H₄³⁺ as a regular tetrahedron: a two-sided bound from Temple's inequality, with the next level bounded by Sturmians

An electron moves around these fixed nuclei, with positions (x, y, z) in bohr:
  1: charge 1 at (1.2, 0, 0.85)
  2: charge 1 at (0, 1.2, −0.85)
  3: charge 1 at (0, −1.2, −0.85)
  4: charge 1 at (−1.2, 0, 0.85)
E is the ground-state energy. In atomic units, without the constant repulsion between the nuclei, H = −∇²/2 + V, where V is the sum over the nuclei of −(charge)/(distance from the nucleus). Write Δ for ∇².
A variational calculation with many Gaussians gives E ≈ −2.0518 (computed). It guides the search, but the proof does not rely on it. The task is to bound E from both sides, without a basis set. Proved bounds are rounded outwards at each step, and the window comes from the printed bounds.

Let E₁ be the next level among states that are even in x and y, as the lowest one is. On these states (H − E)(H − E₁) ≥ 0, as no level lies between. For a trial state with mean ⟨H⟩ < E₁ and variance σ² = ⟨H²⟩ − ⟨H⟩², that gives
  ⟨H⟩ − σ²/(E₁ − ⟨H⟩) ≤ E ≤ ⟨H⟩ (Temple's inequality).
E₁ may be replaced by a proved lower bound that is still above ⟨H⟩, but not by a variational estimate, which is too high. So first bound E₁ from below.

Let T = (k² − ∇²)/2. By the Birman–Schwinger principle, H has as many levels below −k²/2 as −kT⁻¹V has eigenvalues above k. For one nucleus of charge Z, that operator's eigenvalues are Z/n, and its eigenfunctions are the Sturmians of shell n, which are hydrogen-like orbitals that all have the exponent k. Keep the shells n ≤ N on each nucleus, and raise its other eigenvalues to Z/(N + 1). In the inner product ⟨f|T|g⟩, that gives
  −kT⁻¹V ≤ C + F,
where the number C is the sum of Z/(N + 1) over the nuclei, and F is the sum of Z(1/n − 1/(N + 1)) times the projection on each shell that is kept. F has finite rank, so its eigenvalues are those of a small matrix of the Sturmians' overlaps. These are polynomials times exponentials, such as (1 + kR) exp(−kR) for two 1s Sturmians a distance R apart. If C plus F's second largest eigenvalue on these states is at most k, then E₁ ≥ −k²/2. Here are the smallest such k, rounded up, as shells are added:
  N | size of the matrix | C | k | F's two largest eigenvalues | −k²/2, rounded down
  1 | 2 | 2.000 | 2.5 | 0.526, 0.491 | −3.13
  2 | 8 | 1.333 | 1.99 | 0.833, 0.648 | −1.99
  3 | 20 | 1.000 | 1.8 | 1.190, 0.794 | −1.62
At k = 1.8, the condition was verified in interval arithmetic, which proves E₁ ≥ −1.62.

Terms that are alike share a coefficient, and are written as sums:
  Σ is over all the nuclei
  Σ_K is over the pairs (1, 2), (1, 3), (1, 4), (2, 3), (2, 4) and (3, 4), 2.4 apart
  Σ_T is over the triples (1, 2, 3), (1, 2, 4), (1, 3, 4) and (2, 3, 4)
Inside a sum, a, b and d are the electron's distances from the first, second and third nucleus. So |∇a| = 1 and Δa = 2/a, and c = ∇a·∇b is the cosine of the angle between the directions to the two nuclei. Also r² = x² + y² + z².

Now take ψ = P, with P a combination of Slater-like functions, so that Hψ = VP − ΔP/2. The variance is the mean square of Hψ/ψ − ⟨H⟩, the deviation of the local energy. The tables of regions show where that is large, but do not steer the search. Each round scans a fixed list of functions, with exponents and constants sized from the variational calculation, skipping any that are nearly combinations of those in use. Of the candidates that do not raise ⟨H⟩ too far, it keeps the one that gives the least σ². The others shown are sampled afterwards, favouring a low σ² or ⟨H⟩ but leaving out near-ties with the one kept. These rounds are only computed, and the last state is then treated rigorously.

Using the computed E, draw an exponent at random near 0.9√(−2E), and round it. Start with equal orbitals on all the nuclei, P = Σ(exp(−1.9a)).
Then ⟨H⟩ ≈ −1.758 and σ² ≈ 2.2. Temple's correction is about 2.2/0.14 ≈ 16.

Round 1. The variance comes from these regions:
  region | probability | share of σ² | mean deviation there
  within 1 of a nucleus | 66% | 89% | 0.4
  in between | 32% | 11% | −0.8
  over 2 from every nucleus | 2% | under 0.5% | −0.6
Some of the candidates have these Laplacians:
  f = Σ(a exp(−3a)), Δf = Σ((2/a − 12 + 9a) exp(−3a)).
  f = Σ_K((a + b) exp(−0.95a − 0.95b)), Δf = Σ_K((2/a − 1.9(a + b)/a + 2/b − 1.9(a + b)/b − 3.8(1 + c) + 1.805(1 + c)(a + b)) exp(−0.95a − 0.95b)).
  f = exp(−3√(5 + r²)), Δf = (9r²/(5 + r²) + 3r²/((5 + r²)√(5 + r²)) − 9/√(5 + r²)) exp(−3√(5 + r²)).
With the coefficients that minimize σ² for each of the 39 candidates, the results include:
  function | its coefficient | ⟨H⟩ | σ²
  Σ_T((a + b + d) exp(−0.64a − 0.64b − 0.64d)) | 1.6 | −2.0467 | 0.0110
  Σ(a exp(−3a)) | 1.2 | −1.8172 | 0.707
  Σ_K((a + b) exp(−0.95a − 0.95b)) | 1.5 | −2.0395 | 0.0191
  exp(−3√(5 + r²)) | 1300 | −1.9797 | 0.188
Keep Σ_T((a + b + d) exp(−0.64a − 0.64b − 0.64d)). Rounded, P = Σ(exp(−1.9a)) + 1.6 Σ_T((a + b + d) exp(−0.64a − 0.64b − 0.64d)).
Then ⟨H⟩ ≈ −2.047 and σ² ≈ 0.011. Temple's correction is about 0.011/0.43 ≈ 0.026.

Round 2. The variance comes from these regions:
  region | probability | share of σ² | mean deviation there
  within 1 of a nucleus | 44% | 54% | −0.08
  in between | 52% | 35% | 0.05
  over 2 from every nucleus | 4% | 11% | 0.18
Some of the candidates have these Laplacians:
  f = Σ_K(exp(−1.5a − 1.5b)), Δf = Σ_K((−3/a − 3/b + 4.5 + 4.5c) exp(−1.5a − 1.5b)).
  f = Σ_K(exp(−0.38a − 1.52b) + exp(−1.52a − 0.38b)), Δf = Σ_K((−0.76/a − 3.04/b + 0.1444(17 + 8c)) exp(−0.38a − 1.52b) + (−3.04/a − 0.76/b + 0.1444(17 + 8c)) exp(−1.52a − 0.38b)).
  f = Σ_K(exp(−0.95a − 0.95b)), Δf = Σ_K((−1.9/a − 1.9/b + 1.805(1 + c)) exp(−0.95a − 0.95b)).
  f = Σ(exp(−6a)), Δf = Σ((36 − 12/a) exp(−6a)).
With the coefficients that minimize σ² for each of the 38 candidates, the results include:
  function | its coefficient | ⟨H⟩ | σ²
  Σ_K(exp(−1.5a − 1.5b)) | 4.2 | −2.0495 | 0.00624
  Σ_K(exp(−0.38a − 1.52b) + exp(−1.52a − 0.38b)) | −7.9 | −2.0508 | 0.00246
  Σ_K(exp(−0.95a − 0.95b)) | 3.7 | −2.0509 | 0.00296
  Σ(exp(−6a)) | −0.070 | −2.0474 | 0.00798
Keep Σ_K(exp(−0.38a − 1.52b) + exp(−1.52a − 0.38b)). Rounded, P = Σ(exp(−1.9a)) − 6.7 Σ_T((a + b + d) exp(−0.64a − 0.64b − 0.64d)) − 8 Σ_K(exp(−0.38a − 1.52b) + exp(−1.52a − 0.38b)).
Then ⟨H⟩ ≈ −2.0508 and σ² ≈ 0.0025. Temple's correction is about 0.0025/0.43 ≈ 0.0058.

Round 3. The variance comes from these regions:
  region | probability | share of σ² | mean deviation there
  within 1 of a nucleus | 46% | 44% | −0.014
  in between | 51% | 45% | 0.007
  over 2 from every nucleus | 3% | 11% | 0.10
Some of the candidates have these Laplacians:
  f = Σ_K(ab exp(−1.5a − 1.5b)), Δf = Σ_K((2a/b + 2b/a − 6a − 6b + 2c + 4.5ab − 3ac − 3bc + 4.5abc) exp(−1.5a − 1.5b)).
  f = Σ_K((a − b) exp(−1.9a) + (b − a) exp(−1.9b)), Δf = Σ_K((2/a − 3.8(a − b)/a − 2/b + 3.8(c − 1) + 3.61(a − b)) exp(−1.9a) + (−2/a + 2/b − 3.8(b − a)/b + 3.8(c − 1) + 3.61(b − a)) exp(−1.9b)).
With the coefficients that minimize σ² for each of the 36 candidates, the results include:
  function | its coefficient | ⟨H⟩ | σ²
  Σ_T(exp(−0.64a − 0.64b − 0.64d)) | 26 | −2.05120 | 0.00181
  exp(−3√(5 + r²)) | −1500 | −2.05131 | 0.00145
  Σ_K(ab exp(−1.5a − 1.5b)) | 17 | −2.05158 | 6.93×10⁻⁴
  Σ_K((a + b) exp(−0.95a − 0.95b)) | 1.5 | −2.05093 | 0.00240
  Σ_K((a − b) exp(−1.9a) + (b − a) exp(−1.9b)) | 0.059 | −2.05103 | 0.00227
Keep Σ_K(ab exp(−1.5a − 1.5b)). Rounded, P = Σ(exp(−1.9a)) + 6.5 Σ_T((a + b + d) exp(−0.64a − 0.64b − 0.64d)) + 10.5 Σ_K(exp(−0.38a − 1.52b) + exp(−1.52a − 0.38b)) + 17 Σ_K(ab exp(−1.5a − 1.5b)).
Then ⟨H⟩ ≈ −2.0516 and σ² ≈ 7.0×10⁻⁴. Temple's correction is about 7.0×10⁻⁴/0.43 ≈ 0.0016.

Round 4. The variance comes from these regions:
  region | probability | share of σ² | mean deviation there
  within 1 of a nucleus | 47% | 32% | 0.001
  in between | 51% | 67% | −0.002
  over 2 from every nucleus | 2% | 1% | 0.008
Some of the candidates have these Laplacians:
  f = Σ(a exp(−1.9a)), Δf = Σ((2/a − 7.6 + 3.61a) exp(−1.9a)).
  f = r² exp(−1.9√(2 + r²)), Δf = (6 + 3.61r⁴/(2 + r²) + 1.9r⁴/((2 + r²)√(2 + r²)) − 13.3r²/√(2 + r²)) exp(−1.9√(2 + r²)).
  f = exp(−3√(2 + r²)), Δf = (9r²/(2 + r²) + 3r²/((2 + r²)√(2 + r²)) − 9/√(2 + r²)) exp(−3√(2 + r²)).
  f = exp(−1.9√(2 + r²)), Δf = (3.61r²/(2 + r²) + 1.9r²/((2 + r²)√(2 + r²)) − 5.7/√(2 + r²)) exp(−1.9√(2 + r²)).
  f = Σ_K((a + b)² exp(−0.95a − 0.95b)), Δf = Σ_K((4(a + b)/a − 1.9(a + b)²/a + 4(a + b)/b − 1.9(a + b)²/b + 4(1 + c) − 7.6(1 + c)(a + b) + 1.805(1 + c)(a + b)²) exp(−0.95a − 0.95b)).
  f = Σ_K(b exp(−1.9a) + a exp(−1.9b)), Δf = Σ_K((2/b − 3.8b/a + 3.61b − 3.8c) exp(−1.9a) + (2/a − 3.8a/b + 3.61a − 3.8c) exp(−1.9b)).
With the coefficients that minimize σ² for each of the 33 candidates, the results include:
  function | its coefficient | ⟨H⟩ | σ²
  Σ(a exp(−1.9a)) | −0.43 | −2.051595 | 6.62×10⁻⁴
  r² exp(−1.9√(2 + r²)) | −4.8 | −2.051668 | 3.10×10⁻⁴
  exp(−3√(2 + r²)) | 73 | −2.051730 | 1.91×10⁻⁴
  exp(−1.9√(2 + r²)) | 25 | −2.051706 | 2.23×10⁻⁴
  Σ_K((a + b)² exp(−0.95a − 0.95b)) | −0.092 | −2.051597 | 6.38×10⁻⁴
  Σ_K(b exp(−1.9a) + a exp(−1.9b)) | no gain (meaning under about 1%)
Keep exp(−3√(2 + r²)). Rounded, P = Σ(exp(−1.9a)) + 8 Σ_T((a + b + d) exp(−0.64a − 0.64b − 0.64d)) + 13.2 Σ_K(exp(−0.38a − 1.52b) + exp(−1.52a − 0.38b)) + 19 Σ_K(ab exp(−1.5a − 1.5b)) + 70 exp(−3√(2 + r²)).
Then ⟨H⟩ ≈ −2.05173 and σ² ≈ 1.9×10⁻⁴. Temple's correction is about 1.9×10⁻⁴/0.43 ≈ 4.4×10⁻⁴.
One more round finds a smaller σ², but it is below the search's preset floor on σ², so that state is not kept, and the search stops.

For the last state kept, integration with interval arithmetic on boxes, with separate bounds at the nuclei and far away, gives −2.051766 ≤ ⟨H⟩ ≤ −2.051691 and σ² ≤ 1.95×10⁻⁴. Temple's correction is at most 1.95×10⁻⁴/0.431 ≤ 4.53×10⁻⁴, which proves −2.052219 ≤ E ≤ −2.051691, a window of 5.3×10⁻⁴.